Contact forces on a line: energy bounds for AAB, AAAB, AAAAB and AAAAAB with masses 6 : 1

Particles on a continuous line, at zero total momentum, have H = Σpᵢ²/2mᵢ − Σgᵢⱼ δ(xᵢ − xⱼ), with ħ = 1, masses m_A = 6 and m_B = 1, and couplings g_AA = 3 and g_AB = 1. Like particles are bosons. Bound the bottom E of the spectrum of AAB, AAAB, AAAAB and AAAAAB, and test its stability.

Bounds given as decimals are rounded outwards (lower ones down, upper ones up), and decimal values of ε down. Percentages come from the printed numbers.

Pairs. If the kinetic energy is shared out as Σaᵢⱼpᵢⱼ², with pᵢⱼ conjugate to xᵢ − xⱼ, each attractive pair contributes at least −g²/4a. With μ the reduced mass, the naive a = 1/[2μ(N − 1)], for N particles, drops the pairs' overall motion, and Hall and Post's a = (mᵢ + mⱼ)/(2μΣm) does not. Their optimized version also mixes spectators' momenta into each pᵢⱼ (particles are numbered alphabetically). Percentages are gaps to the best upper bound, relative to its size.
For AAB, the attractive pairs AA and AB get a = (1/12, 7/24) and E ≥ −27 + 2 × (−6/7) = −201/7 (89%), or a = (2/13, 49/156) and E ≥ −117/8 + 2 × (−39/49) ≥ −16.22 (6.8%). With p₁₂ = (p₁ − p₂)/2 and p₁₃ = (p₁ − p₃)/2 + (12/25)p₂, the shares can be a = (0.16644, 0.27633), rounded down, and E ≥ −15.33 (0.98%).
For AAAB, the attractive pairs AA and AB get a = (1/18, 7/36) and E ≥ 3 × (−81/2) + 3 × (−9/7) = −1755/14 (117%), or a = (2/19, 49/228) and E ≥ 3 × (−171/8) + 3 × (−57/49) ≥ −67.62 (17%). With p₁₂ = (p₁ − p₂)/2 and p₁₄ = (p₁ − p₄)/2 + (23/48)(p₂ + p₃), the shares can be a = (0.1110, 0.1809), rounded down, and E ≥ −64.96 (12%).
For AAAAB, the attractive pairs AA and AB get a = (1/24, 7/48) and E ≥ 6 × (−54) + 4 × (−12/7) = −2316/7 (134%), or a = (2/25, 49/300) and E ≥ 6 × (−225/8) + 4 × (−75/49) ≥ −174.9 (23%). With p₁₂ = (p₁ − p₂)/2 and p₁₅ = (p₁ − p₅)/2 + (11/23)(p₂ + p₃ + p₄), the shares can be a = (0.08326, 0.1345), rounded down, and E ≥ −169.6 (20%).
For AAAAAB, the attractive pairs AA and AB get a = (1/30, 7/60) and E ≥ 10 × (−135/2) + 5 × (−15/7) = −4800/7 (145%), or a = (2/31, 49/372) and E ≥ 10 × (−279/8) + 5 × (−93/49) ≥ −358.3 (28%). With p₁₂ = (p₁ − p₂)/2 and p₁₆ = (p₁ − p₆)/2 + (11/23)(p₂ + p₃ + p₄ + p₅), the shares can be a = (0.066626, 0.10702), rounded down, and E ≥ −349.4 (25%).

Orderings. Cut space into the orderings of the particles, and split each contact's g into shares y and y′ for the two orderings that meet there. In one ordering, give the particles numbers u that step up by y from left to right. Completing the squares |∂ᵢΨ + 2mᵢuᵢΨ|², with Σmu shifted to 0, absorbs those shares and leaves the energy ε = −2[Σmu² − (Σmu)²/Σm], so E ≥ min ε. One choice is y = g/2. Another is Barta's, 2mᵢuᵢ = −∂ᵢ ln ψ for ψ = exp(−Σκᵢⱼ|xᵢ − xⱼ|) with κ = μg, and then ε is ψ's local energy. Mirror images are counted together.
For AAB, κ = 9 (AA) and 6/7 (AB).
ordering | ε for y = g/2 | 2mu from ψ | its ε
AAB | −213/13 | −69/7, 57/7, 12/7 | −1479/98
ABA | −6 | −69/7, 0, 69/7 | −1587/98
Halving is limited by AAB, where u = (0, 3/2, 2) and E ≥ −2[35/2 − 11²/13] = −213/13 (7.9%). Barta's choice is limited by ABA, and gives E ≥ −1587/98 (6.7%).
For AAAB, κ = 9 (AA) and 6/7 (AB).
ordering | ε for y = g/2 | 2mu from ψ | its ε
AAAB | −1170/19 | −132/7, −6/7, 120/7, 18/7 | −2817/49
AABA | −738/19 | −132/7, −6/7, 6/7, 132/7 | −2925/49
Halving is limited by AAAB, where u = (0, 3/2, 3, 7/2) and E ≥ −2[319/4 − (61/2)²/19] = −1170/19 (6.6%). Barta's choice is limited by AABA, and gives E ≥ −2925/49 (3.4%).
For AAAAB, κ = 9 (AA) and 6/7 (AB).
ordering | ε for y = g/2 | 2mu from ψ | its ε
AAAAB | −3738/25 | −195/7, −69/7, 57/7, 183/7, 24/7 | −6915/49
AAABA | −2847/25 | −195/7, −69/7, 57/7, 12/7, 195/7 | −1011/7
AABAA | −102 | −195/7, −69/7, 0, 69/7, 195/7 | −7131/49
Halving is limited by AAAAB, where u = (0, 3/2, 3, 9/2, 5) and E ≥ −2[214 − 59²/25] = −3738/25 (5.5%). Barta's choice is limited by AABAA, and gives E ≥ −7131/49 (2.7%).
For AAAAAB, κ = 9 (AA) and 6/7 (AB).
ordering | ε for y = g/2 | 2mu from ψ | its ε
AAAAAB | −9105/31 | −258/7, −132/7, −6/7, 120/7, 246/7, 30/7 | −13695/49
AAAABA | −7593/31 | −258/7, −132/7, −6/7, 120/7, 18/7, 258/7 | −13911/49
AAABAA | −6837/31 | −258/7, −132/7, −6/7, 6/7, 132/7, 258/7 | −14019/49
Halving is limited by AAAAAB, where u = (0, 3/2, 3, 9/2, 6, 13/2) and E ≥ −2[1789/4 − (193/2)²/31] = −9105/31 (4.8%). Barta's choice is limited by AAABAA, and gives E ≥ −14019/49 (2.0%).

Best shares. Maximizing min ε, with y + y′ ≥ g at each contact, is a convex problem, whose solution is rounded here. The last column compares its multipliers with the orderings' probabilities in the best one-term trial state shown below, each rounded so that they add up to 1. For AAB:
ordering | y | ε | probability
AAB | 1.5, 0.205 | −15.19 | 0.915 / 0.920
ABA | 0.795, 0.795 | −15.17 | 0.085 / 0.080
So E ≥ −15.19, and with six decimals in y, E ≥ −15.1825 (0.0086%, 0.05 s).
For AAAB:
ordering | y | ε | probability
AAAB | 1.5, 1.5, −0.091 | −57.77 | 0.873 / 0.880
AABA | 1.5, 0.5, 1.091 | −57.77 | 0.127 / 0.120
So E ≥ −57.77, and with six decimals in y, E ≥ −57.7615 (0.0048%, 0.01 s).
For AAAAB:
ordering | y | ε | probability
AAAAB | 1.5, 1.5, 1.5, −0.387 | −141.7 | 0.846 / 0.854
AAABA | 1.5, 1.5, 0.204, 1.387 | −141.7 | 0.111 / 0.105
AABAA | 1.5, 0.796, 0.796, 1.5 | −141.8 | 0.043 / 0.041
So E ≥ −141.8, and with six decimals in y, E ≥ −141.666 (0.0035%, 0.02 s).
For AAAAAB:
ordering | y | ε | probability
AAAAAB | 1.5, 1.5, 1.5, 1.5, −0.683 | −280.4 | 0.826 / 0.834
AAAABA | 1.5, 1.5, 1.5, −0.091, 1.683 | −280.5 | 0.102 / 0.097
AAABAA | 1.5, 1.5, 0.5, 1.091, 1.5 | −280.4 | 0.072 / 0.069
So E ≥ −280.5, and with six decimals in y, E ≥ −280.395 (0.0025%, 0.02 s).

Upper bounds. The state exp(−Σ c × gap between neighbours) is continuous if each rate c depends only on the two groups that the gap separates, and an ordering then has weight Π1/c, as does its mirror image.
For AAB, ψ has c = 69/7 (A|AB) and 12/7 (B|AA), and the weighted mean of its ε gives E ≤ −759/50. A sum of six such terms gives −15.1812 (0.1 s).
For AAAB, ψ has c = 132/7 (A|AAB), 18/7 (B|AAA) and 138/7 (AA|AB), and the weighted mean of its ε gives E ≤ −57.75. A sum of six such terms gives −57.7587 (0.2 s).
For AAAAB, ψ has c = 195/7 (A|AAAB), 24/7 (B|AAAA), 264/7 (AA|AAB) and 207/7 (AB|AAA), and the weighted mean of its ε gives E ≤ −141.6. A sum of six such terms gives −141.661 (0.07 s).
For AAAAAB, ψ has c = 258/7 (A|AAAAB), 30/7 (B|AAAAA), 390/7 (AA|AAAB), 276/7 (AB|AAAA) and 396/7 (AAA|AAB), and the weighted mean of its ε gives E ≤ −9813/35. A sum of six such terms gives −280.388 (0.1 s).

Result. The same method bounds the fragments, whose energies are the break-up thresholds. For AAB, −15.1825 ≤ E ≤ −15.1812. The thresholds obey E(AA) ≥ −27/2 and E(AB) ≥ −3/7, so AAB is stable by at least 1.6. For AAAB, −57.7615 ≤ E ≤ −57.7587. The thresholds obey E(AAA) ≥ −54.0000, E(AAB) ≥ −15.1825 and E(AB) + E(AA) ≥ −13.9286, so AAAB is stable by at least 3.7. For AAAAB, −141.666 ≤ E ≤ −141.661. The thresholds obey E(AAAA) ≥ −135.000, E(AAAB) ≥ −57.762, E(AAA) + E(AB) ≥ −54.429 and E(AAB) + E(AA) ≥ −28.683, so AAAAB is stable by at least 6.6. For AAAAAB, −280.395 ≤ E ≤ −280.388. The thresholds obey E(AAAAA) ≥ −270.000, E(AAAAB) ≥ −141.666, E(AAAA) + E(AB) ≥ −135.429 and E(AAAB) + E(AA) ≥ −71.262, and the rest are no lower than the last, so AAAAAB is stable by at least 10.